Weighted Anderson clusters for the spin-(3/2, 1) Heisenberg dimerized J₁–J₂ chain

Each cell n ∈ ℤ has spins aₙ and bₙ of lengths 3/2 and 1 (ħ = 1), and

H = Σₙ [aₙ·bₙ + 0.25 bₙ·aₙ₊₁ + 1.5 (aₙ·aₙ₊₁ + bₙ·bₙ₊₁)].

Bound the ground-state energy per cell, e, by sharing each coupling among its copies in a finite cluster, equally and then optimally.

Gaps come from the printed, rounded bounds.

If the translates of K add up to H, then e is at least K's lowest level. All bounds are verified and rounded outwards. On the consecutive sites a₁, b₁, a₂, b₂ (written a₁…b₂), equal shares give

K = (1/2) (a₁·b₁ + a₂·b₂) + (1/4) b₁·a₂ + (3/2) (a₁·a₂ + b₁·b₂).

For total spin 0, with a₁ + b₁ of length ½, 3/2 or 5/2, the matrix is [[−71/12, −55√2/24, 0], [−55√2/24, −553/120, −33√6/40], [0, −33√6/40, −117/20]]. The lowest sectors of K begin at −9.127 for total spin 0 (3 multiplets), −7.966 for 1 (7), −5.832 for 2 (8) and −2.638 for 3 (6). So e ≥ −9.127.

On a₁…a₃, equal shares give

K = (1/2) (a₁·b₁ + a₂·b₂) + (1/8) (b₁·a₂ + b₂·a₃) + (3/4) (a₁·a₂ + a₂·a₃) + (3/2) b₁·b₂.

The lowest sectors of K begin at −7.144 for total spin ½ (15 multiplets), −8.1313 for 3/2 (24), −6.565 for 5/2 (24) and −4.286 for 7/2 (18). So e ≥ −8.132.

The lowest multiplet has ⟨a₁·b₁⟩ = −1.49 and ⟨a₂·b₂⟩ = −1.29; ⟨b₁·a₂⟩ = 1.12 and ⟨b₂·a₃⟩ = 1.02; ⟨a₁·a₂⟩ = −2.898 and ⟨a₂·a₃⟩ = −2.936. To first order, moving part of a positive coupling to a copy with a higher mean raises the level. Optimizing and rounding gives

K = 0.25 a₁·b₁ + 0.75 a₂·b₂ + 0.75 b₁·a₂ − 0.5 b₂·a₃ + 0.75 a₁·a₂ + 0.75 a₂·a₃ + 1.5 b₁·b₂.

The lowest sectors of K begin at −6.735 for total spin ½, −8.0575 for 3/2, −7.473 for 5/2 and −5.625 for 7/2. So e ≥ −8.058.

Matrix-product states of bond dimension χ give e ≤ −6.731 (χ = 2), −7.142 (χ = 4), −7.244 (χ = 8), −7.282 (χ = 16), −7.294 (χ = 32) and −7.296 (χ = 48). For 6 of the 10 clusters tried, picked by their results, the table has the lower bound with equal shares, that level's total spin, and the bound with optimized shares. A gap is the distance to −7.296 as a fraction of |e| ≈ 7.296.

cluster | spins | states | equal shares | total spin | gap | optimized | gap | time
a₁…b₂ | 4 | 144 | −9.127 | 0 | 25% | −9.127 | 25% | 0.02 s
a₁…a₃ | 5 | 576 | −8.132 | 3/2 | 11% | −8.058 | 10% | 0.06 s
b₁…a₄ | 6 | 1728 | −7.681 | 5/2 | 5.3% | −7.617 | 4.4% | 0.2 s
a₁…a₄ | 7 | 6912 | −7.769 | 1 | 6.5% | −7.595 | 4.1% | 0.6 s
a₁…b₄ | 8 | 20736 | −7.812 | 0 | 7.1% | −7.575 | 3.8% | 5 s
b₁…a₅ | 8 | 20736 | −7.732 | 0 | 6.0% | −7.587 | 4.0% | 2 s

So −7.575 ≤ e ≤ −7.296. The lower bound comes from the row a₁…b₄, whose shares are listed below. On b₁…a₄ optimizing gains 0.064. With the rest kept equal, reweighting aₙ·bₙ alone recovers 0.2% of the unrounded gain; bₙ·aₙ₊₁ alone, 90%; aₙ·aₙ₊₁ and bₙ·bₙ₊₁ alone, 6% (separate gains need not add up).

On a₁…b₄, the rounded shares below, listed from left to right, prove e ≥ −7.575. At the optimum, some state of the lowest level gives all copies of a term one mean. The means are uncertified.

term | copies' means at equal shares | new shares | common mean at the optimum | trial state
aₙ·bₙ | −1.84, −1.42, −1.43, −1.86 | −0.05, 0.49, 0.55, 0.01 | −1.618 | −1.646
bₙ·aₙ₊₁ | 1.34, 1.16, 1.34 | 0, 0.13, 0.12 | 1.336 | 1.313
aₙ·aₙ₊₁ | −3.07, −2.60, −3.10 | 0.39, 0.75, 0.36 | −2.844 | −2.708
bₙ·bₙ₊₁ | −1.50, −1.26, −1.46 | 0.29, 0.75, 0.46 | −1.351 | −1.278

Periodic rings have the uncertified energies per cell −5.2389 for 3 cells (above [−7.575, −7.296]) and −7.5748 for 4 (inside).

With coupling J on aₙ·aₙ₊₁ and bₙ·bₙ₊₁, the cluster a₁…a₃ has these rounded best shares. The upper bounds use χ ≤ 16.

J | equal-share bound | shares of aₙ·bₙ | bₙ·aₙ₊₁ | aₙ·aₙ₊₁ | e ≥ | e ≤
0.375 | −3.263 | 0.2, 0.8 | 0.4, −0.15 | 0.25, 0.125 | −3.220 | −3.125
0.75 | −4.750 | 0.2, 0.8 | 0.6, −0.35 | 0.4, 0.35 | −4.666 | −4.391
2.25 | −11.700 | 0.25, 0.75 | 0.5, −0.25 | 1.125, 1.125 | −11.650 | −10.301
3 | −15.345 | 0.25, 0.75 | 0.5, −0.25 | 1.5, 1.5 | −15.307 | −13.366